The critical coupling of a well with an algebraic tail in two dimensions

(a) A particle in two dimensions has H = p² − λv, with ħ = 1, v = y²(1 + 2y³) and y = 1/(1 + r²). Enclose the coupling λ₁ above which it has a negative level with angular momentum ℓ = 1.
(b) As in (a), with ℓ = 2.
(c) As in (a), with ℓ = 3.

Bounds are rounded outwards (lower ones down, upper ones up). Gaps and percentages come from the rounded numbers as printed.

(a) Writing ψ = re^(iθ)f(r) makes f a radial function in 4 dimensions, with ∇²f = f″ + 3f′/r and weight r³. Below, f, g, h and both sides of the rule for −∇² carry an unwritten factor y, which gives the zero-energy decay. Let G invert f ↦ −∇²f; here −∇² takes yⁿ to (4n + 4)[(n + 2)yⁿ⁺² − nyⁿ⁺¹]. Then 1/λ₁ is the top eigenvalue of the positive Birman–Schwinger operator K = Gv. The trace of K is ∫rv dr/2 = 3/8, so λ₁ ≥ 8/3 > 2.66.

For f > 0 and g = Kf, −∇²g = vf, so Barta's inequality and the Rayleigh quotient of g give inf f/g ≤ λ₁ ≤ ∫vfg/∫vg². Integrals use ∫yⁿ⁺¹/∫yⁿ = n/(n + 2) with that factor squared and the weight, in units of ∫y².

With f = 1, vf = y² + 2y⁵ and g = (1/40)h, where h = 6 + y + y² + y³.
  (2 + y)(3 − y + y²)(f/g − 40/9) = 40/3 − 40y/9 − 40y²/9 − 40y³/9 = (1 − y)(40/3 + 80y/9 + 40y²/9) ≥ 0
  ∫vfh = 6 + 1/2 + 3/10 + 13/5 + 2/7 + 3/14 + 1/6 = 151/15
  ∫vh² = 36 + 6 + 39/10 + 86/5 + 27/7 + 3 + 29/12 + 2/5 + 12/55 + 1/11 = 337643/4620
So λ₁ ≥ 40/9 > 4.44 and λ₁ ≤ 40·(151/15)/(337643/4620) < 5.51.

So 4.44 ≤ λ₁ ≤ 5.51, a gap of 20% of λ₁ itself. Numerically (uncertified) λ₁ ≈ 5.481. On the same scale the lower bounds 2.66 and 4.44 miss it by 51% and 19%, and the upper by 0.53%.

(b) Writing ψ = r²e^(2iθ)f(r) makes f a radial function in 6 dimensions, with ∇²f = f″ + 5f′/r and weight r⁵. Below, f, g, h and both sides of the rule for −∇² carry an unwritten factor y², which gives the zero-energy decay. Let G invert f ↦ −∇²f; here −∇² takes yⁿ to (4n + 8)[(n + 3)yⁿ⁺² − nyⁿ⁺¹]. The trace of K is ∫rv dr/4 = 3/16, so λ₁ ≥ 16/3 > 5.33.

Integrals use ∫yⁿ⁺¹/∫yⁿ = (n + 1)/(n + 4) with that factor squared and the weight, in units of ∫y².

With f = 1, vf = y² + 2y⁵ and g = (1/240)h, where h = 11 + 2y + 3y² + 4y³.
  (11 + 2y + 3y² + 4y³)(f/g − 12) = 108 − 24y − 36y² − 48y³ = (1 − y)(108 + 84y + 48y²) ≥ 0
  ∫vfh = 11 + 1 + 6/7 + 65/14 + 10/21 + 1/2 + 16/33 = 1460/77
  ∫vh² = 121 + 22 + 20 + 855/14 + 565/42 + 41/3 + 144/11 + 25/11 + 240/143 + 80/91 = 808142/3003
So λ₁ ≥ 12 and λ₁ ≤ 240·(1460/77)/(808142/3003) < 16.91.

So 12.00 ≤ λ₁ ≤ 16.91, a gap of 30% of λ₁ itself. Numerically (uncertified) λ₁ ≈ 16.619. On the same scale the lower bounds 5.33 and 12.00 miss it by 68% and 28%, and the upper by 1.8%.

(c) Writing ψ = r³e^(3iθ)f(r) makes f a radial function in 8 dimensions, with ∇²f = f″ + 7f′/r and weight r⁷. Below, f, g, h and both sides of the rule for −∇² carry an unwritten factor y³, which gives the zero-energy decay. Let G invert f ↦ −∇²f; here −∇² takes yⁿ to (4n + 12)[(n + 4)yⁿ⁺² − nyⁿ⁺¹]. The trace of K is ∫rv dr/6 = 1/8, so λ₁ ≥ 8.

Integrals use ∫yⁿ⁺¹/∫yⁿ = (n + 2)/(n + 6) with that factor squared and the weight, in units of ∫y².

With f = 1, vf = y² + 2y⁵ and g = (1/1680)h, where h = 37 + 6y + 12y² + 20y³.
  (37 + 6y + 12y² + 20y³)(f/g − 112/5) = 4256/5 − 672y/5 − 1344y²/5 − 448y³ = (1 − y)(4256/5 + 3584y/5 + 448y²) ≥ 0
  ∫vfh = 37 + 3 + 10/3 + 47/3 + 14/11 + 56/33 + 280/143 = 27425/429
  ∫vh² = 1369 + 222 + 770/3 + 727 + 1484/11 + 5432/33 + 25536/143 + 3840/143 + 320/13 + 200/13 = 446104/143
So λ₁ ≥ 112/5 = 22.4 and λ₁ ≤ 1680·(27425/429)/(446104/143) < 34.5.

So 22.4 ≤ λ₁ ≤ 34.5, a gap of 36% of λ₁ itself. Numerically (uncertified) λ₁ ≈ 33.42. On the same scale the lower bounds 8.0 and 22.4 miss it by 76% and 33%, and the upper by 3.2%.